Anticommutation bounds for the Kitaev–Ising model on a trivalent cage of 2 triangles, 1 quadrilateral, 4 pentagons and 2 hexagons

With Pauli matrices X, Y, Z on 14 sites, H is the sum of
−ZᵢZⱼ − 4XᵢXⱼ on i–j = 1–5, 2–3, 4–8, 6–7, 9–10, 11–12, 13–14
−ZᵢZⱼ − 4YᵢYⱼ on i–j = 1–2, 3–4, 5–6, 7–14, 8–9, 10–11, 12–13
−5ZᵢZⱼ on i–j = 1–3, 2–10, 4–5, 6–11, 7–8, 9–13, 12–14
Bound its lowest eigenvalue E₀.

Bounds, including those on the stars' eigenvalues, are rounded outwards (lower ones down, upper ones up). Percentages come from the printed bounds.

The 35 terms alone give E₀ ≥ −14×1 − 14×4 − 7×5 = −105. If strings P anticommute in pairs, (Σ cP)² = Σ c². Split H into such groups, and add up their minima:
  −4X₁X₅ − 4Y₅Y₆ − 5Z₄Z₅ ≥ −√57
  −4X₂X₃ − 4Y₁Y₂ − 5Z₂Z₁₀ ≥ −√57
  −4X₄X₈ − Z₈Z₉ ≥ −√17
  −4X₆X₇ − 4Y₇Y₁₄ − 5Z₇Z₈ ≥ −√57
  −4X₉X₁₀ − 4Y₈Y₉ − 5Z₉Z₁₃ ≥ −√57
  −4X₁₁X₁₂ − 4Y₁₀Y₁₁ − 5Z₆Z₁₁ ≥ −√57
  −4X₁₃X₁₄ − 4Y₁₂Y₁₃ − 5Z₁₂Z₁₄ ≥ −√57
  −4Y₃Y₄ − 5Z₁Z₃ ≥ −√41
  the 13 terms left, one by one, ≥ −13
So E₀ ≥ −13×1 − 6×√57 − √17 − √41 ≥ −68.826.

Halving some terms between two groups does better:
  −2X₁X₅ − 2Y₁Y₂ − 2.5Z₁Z₃ ≥ −√14.25
  −2X₁X₅ − 2Y₅Y₆ − 2.5Z₄Z₅ ≥ −√14.25
  −2X₂X₃ − 2Y₁Y₂ − 2.5Z₂Z₁₀ ≥ −√14.25
  −2X₂X₃ − 2Y₃Y₄ − 2.5Z₁Z₃ ≥ −√14.25
  −2X₄X₈ − 2Y₃Y₄ − 2.5Z₄Z₅ ≥ −√14.25
  −2X₄X₈ − 2Y₈Y₉ − 2.5Z₇Z₈ ≥ −√14.25
  −2X₆X₇ − 2Y₅Y₆ − 2.5Z₆Z₁₁ ≥ −√14.25
  −2X₆X₇ − 2Y₇Y₁₄ − 2.5Z₇Z₈ ≥ −√14.25
  −2X₉X₁₀ − 2Y₈Y₉ − 2.5Z₉Z₁₃ ≥ −√14.25
  −2X₉X₁₀ − 2Y₁₀Y₁₁ − 2.5Z₂Z₁₀ ≥ −√14.25
  −2X₁₁X₁₂ − 2Y₁₀Y₁₁ − 2.5Z₆Z₁₁ ≥ −√14.25
  −2X₁₁X₁₂ − 2Y₁₂Y₁₃ − 2.5Z₁₂Z₁₄ ≥ −√14.25
  −2X₁₃X₁₄ − 2Y₇Y₁₄ − 2.5Z₁₂Z₁₄ ≥ −√14.25
  −2X₁₃X₁₄ − 2Y₁₂Y₁₃ − 2.5Z₉Z₁₃ ≥ −√14.25
  the 14 terms left, one by one, ≥ −14
So E₀ ≥ −14×1 − 14×√14.25 ≥ −66.849.

Or split H into stars, each with half of each of one site's bonds. Their lowest eigenvalues are at least −4.624 for {1…14}, so E₀ ≥ −64.736.

From above, take a stabilizer state with Z₁Z₅ = Z₂Z₃ = Z₄Z₈ = Z₆Z₇ = Z₉Z₁₀ = Z₁₁Z₁₂ = Z₁₃Z₁₄ = Z₁Z₂ = Z₃Z₄ = Z₅Z₆ = Z₇Z₁₄ = Z₈Z₉ = Z₁₀Z₁₁ = +1. Then Z₁₂Z₁₃ = Z₁Z₅·Z₂Z₃·Z₄Z₈·Z₆Z₇·Z₉Z₁₀·Z₁₁Z₁₂·Z₁₃Z₁₄·Z₁Z₂·Z₃Z₄·Z₅Z₆·Z₇Z₁₄·Z₈Z₉·Z₁₀Z₁₁ = +1, Z₁Z₃ = Z₂Z₃·Z₁Z₂ = +1, Z₂Z₁₀ = Z₂Z₃·Z₄Z₈·Z₉Z₁₀·Z₃Z₄·Z₈Z₉ = +1, Z₄Z₅ = Z₁Z₅·Z₂Z₃·Z₁Z₂·Z₃Z₄ = +1, Z₆Z₁₁ = Z₁Z₅·Z₂Z₃·Z₄Z₈·Z₉Z₁₀·Z₁Z₂·Z₃Z₄·Z₅Z₆·Z₈Z₉·Z₁₀Z₁₁ = +1, Z₇Z₈ = Z₁Z₅·Z₂Z₃·Z₄Z₈·Z₆Z₇·Z₁Z₂·Z₃Z₄·Z₅Z₆ = +1, Z₉Z₁₃ = Z₁Z₅·Z₂Z₃·Z₄Z₈·Z₆Z₇·Z₁₃Z₁₄·Z₁Z₂·Z₃Z₄·Z₅Z₆·Z₇Z₁₄·Z₈Z₉ = +1 and Z₁₂Z₁₄ = Z₁Z₅·Z₂Z₃·Z₄Z₈·Z₆Z₇·Z₉Z₁₀·Z₁₁Z₁₂·Z₁Z₂·Z₃Z₄·Z₅Z₆·Z₇Z₁₄·Z₈Z₉·Z₁₀Z₁₁ = +1. The other 14 terms average 0, as each anticommutes with one of these (X₁X₅ with Z₁Z₂, X₂X₃ with Z₁Z₂, X₄X₈ with Z₃Z₄, X₆X₇ with Z₅Z₆, X₉X₁₀ with Z₈Z₉, X₁₁X₁₂ with Z₁₀Z₁₁, X₁₃X₁₄ with Z₇Z₁₄, Y₁Y₂ with Z₁Z₅, …). So E₀ ≤ −7×5 − 14×1 = −49.

A Lanczos vector on 16,384 states certifies E₀ ≤ −58.37973. Relative to that upper bound, the groups are 15% off, the stars 11% and the stabilizer state 16%. A moment bound minimizes ⟨H⟩ requiring only ⟨O†O⟩ ≥ 0, for O in the span of 1 and:
  the 42 single Paulis (273 moments after symmetry): no gain over −105
  the 35 terms, knowing only which anticommute (Lovász): E₀ ≥ −64.879, 11% off
  the terms, with their true products (551 moments): E₀ ≥ −64.684, 11% off
  + all strings on a site or bond (3780 moments, 10 s): E₀ ≥ −60.920, 4.4% off

Uncertified means of each type of term:
term | Lovász | last relaxation | a ground state
ZZ on 1–5, 2–3, 4–8, … | 0.870 | 0.813 | 0.860
XX | 0.493 | 0.405 | 0.321
ZZ on 1–2, 3–4, 5–6, … | 0.870 | 0.820 | 0.881
YY | 0.493 | 0.410 | 0.346
ZZ on 1–3, 2–10, 4–5, … | 0.717 | 0.762 | 0.785